The 2pπ level of AlN¹⁹⁺ at R = 0.6 bohr

An electron in ℝ³ has H = −½Δ − 13/r_A − 7/r_B in atomic units, with A and B fixed 0.6 apart. In ξ = (r_A+r_B)/0.6 and η = (r_B−r_A)/0.6, 2pπ has axial angular momentum m = 1, no node in ξ and no node in η. We enclose the 2pπ eigenvalue E.

Bounds are rounded outwards (lower ones down, upper ones up). Gaps and percentages come from the printed numbers, unless stated otherwise.

At R = 0 the level is the 2p state of charge 20, at −50. At large R, 2pπ becomes A's n = 2 parabolic state with n₁ = 0, n₂ = 0, at −169/8.

With E = −(50/9)p², 2r_Ar_B(H−E) splits into
X = −∂(ξ²−1)∂ + 1/(ξ²−1) + p²(ξ²−1) − 12ξ on ξ > 1 and Y = −∂(1−η²)∂ + 1/(1−η²) + p²(1−η²) − 3.6η on |η| < 1.
Let α be X's lowest eigenvalue, and β Y's lowest. Both grow with p, and they cancel at the p of 2pπ. So any p and λ with α ≥ λ ≥ −β prove E ≥ −(50/9)p², and the reverse inequalities prove the reverse.

For a lower bound take p = 2.44 and λ = −5.3, and put ν = 12/2p = 150/61 and x = 4.88(ξ−1). Expand in Laguerre functions, f = √x e^(−x/2) Σ cₖLₖ⁽¹⁾(x), whose squared norms go as the binomials C(k+1,1). X is the diagonal 9.76(k+1) − ν(ν−1) − 12, plus D†D with D = x d/dx + x/2 − 89/61, minus 2.44/(x+9.76). D†D is a sum of squares that link neighbouring k. The last term is −1/4 plus more squares, since f²x/(x+9.76) is the minimum of (f−d)² + xd²/9.76 over a second series d with coefficients dₖ. Dropping the squares that reach k ≥ 2 can only lower X + 5.3. It leaves a diagonal tail ≥ 18.7 and this form, exact in the proof and rounded here:
−0.7777c₀² + 17.96c₁² + (0.9590c₀ + 2c₁)² + 0.25(c₀ − d₀)² + 0.5(c₁ − d₁)² + 0.05123(d₀ − d₁)².
Gaussian elimination, here and below on the exact form, gives the pivots 0.301 (d₀), 0.184 (c₀), 0.533 (d₁), 2.52 (c₁). Each negative one counts an eigenvalue under λ, and with no negative pivot, α ≥ −5.3.

On series Σ (2l+1)uₗPₗ⁽¹⁾(η) of associated Legendre functions, Y − 5.3 has the form Σ C(l+1,2)[(2l+1)(l²+l−8.9)uₗ² + 3.6(l+2)(uₗ−uₗ₊₁)² + 5.9536(l+2)(l+3)(uₗ−uₗ₊₂)²/(2l+3)]. Dropping the squares that reach l ≥ 5 leaves a tail ≥ 21.1 and this symmetric 4×4 band matrix:
l | diagonal | to l+1 | to l+2 | pivot
1 | 4.389 | −10.8 | −14.29 | 4.39
2 | 61.53 | −43.2 | −51.03 | 35.0
3 | 295.7 | −108 | – | 73.5
4 | 1158 | – | – | 410
With no negative pivot, β ≥ 5.3 and E ≥ −(50/9)(2.44)² ≥ −33.1.

For an upper bound keep every square, but set the coefficients with k ≥ 2 or l ≥ 5 to zero, which can only raise α and β. At p = 2.4, λ = −5.5 and ν = 5/2, X + 5.5 gives
−0.9c₀² + 17.4c₁² + (c₀ + 2c₁)² + 0.25(c₀ − d₀)² + 0.5(c₁ − d₁)² + 0.05208(d₀ − d₁)² + 0.1563d₁²,
which is about −0.83 at (d₀, c₀, d₁, c₁) = (6, 8, 0, −1), so α < −5.5. Y − 5.5 gives Σ C(l+1,2)[(2l+1)(l²+l−9.1)uₗ² + 3.6(l+2)(uₗ−uₗ₊₁)² + 5.76(l+2)(l+3)(uₗ−uₗ₊₂)²/(2l+3)], which is about −7.5 at (u₁, u₂, u₃, u₄) = (16, 4, 1, 0). So β < 5.5 and E < −32.0.

Keeping N Laguerre and L Legendre terms, and tuning p, gives these bounds on E. The spreads are the distances between the two bounds on α, and on β, at the true p.
N | L | α spread | β spread | lower | upper | gap/(−E) | time
0 | 0 | – | – | −76.6 | none | – | 4 ms
2 | 2 | 3×10⁻⁶ | 5 | −57.5 | −31.1 | 82% | 6 ms
2 | 4 | 3×10⁻⁶ | 0.2 | −32.84 | −32.28 | 1.7% | 7 ms
2 | 6 | 3×10⁻⁶ | 0.0006 | −32.3027 | −32.3010 | 0.0053% | 6 ms
2 | 8 | 3×10⁻⁶ | 5×10⁻⁷ | −32.301083 | −32.301071 | 3.7×10⁻⁵% | 7 ms
3 | 10 | 9×10⁻⁸ | 2×10⁻¹⁰ | −32.30107396 | −32.30107370 | 8.0×10⁻⁷% | 9 ms
The first row, with no squares, solves 4p + 6/p − 36/p² = 13.85. With long cuts but one whole group of squares omitted, the bound is −53.8 without p²(1−η²) (67% too low), −39.8 without 3.6(1−η) (23% too low), −34.3 without D†D (6.2% too low) and −32.43 without the differences of the dₖ (0.40% too low).

Uncertified, the eigenfunctions of X and Y for 2pπ have ⟨ξ⟩ = 1.494, ⟨ξ²⟩ = 2.350, ⟨η⟩ = 0.466 and ⟨η²⟩ = 0.353. So ⟨1/r_A⟩ = (10/3)(1.494 + 0.466)/(2.350 − 0.353) = 3.27, ⟨1/r_B⟩ = (10/3)(1.494 − 0.466)/(2.350 − 0.353) = 1.72. Their unrounded values give ⟨−½Δ⟩ = 22.3 and, by the virial theorem, dE/dR = 17.

Stretching AlN¹⁹⁺ in 2pπ, cuts that reach a gap of 0.01% before rounding give:
R | p | N | L | E
0.3 | 1.3 | 3 | 5 | [−39.733, −39.732]
0.6 | 2.4 | 2 | 6 | [−32.303, −32.301]
1 | 3.7 | 2 | 8 | [−28.000, −27.998]
1.5 | 5.4 | 2 | 9 | [−25.745, −25.743]
2.5 | 8.6 | 2 | 12 | [−23.914, −23.912]
5 | 17 | 2 | 16 | [−22.525, −22.523]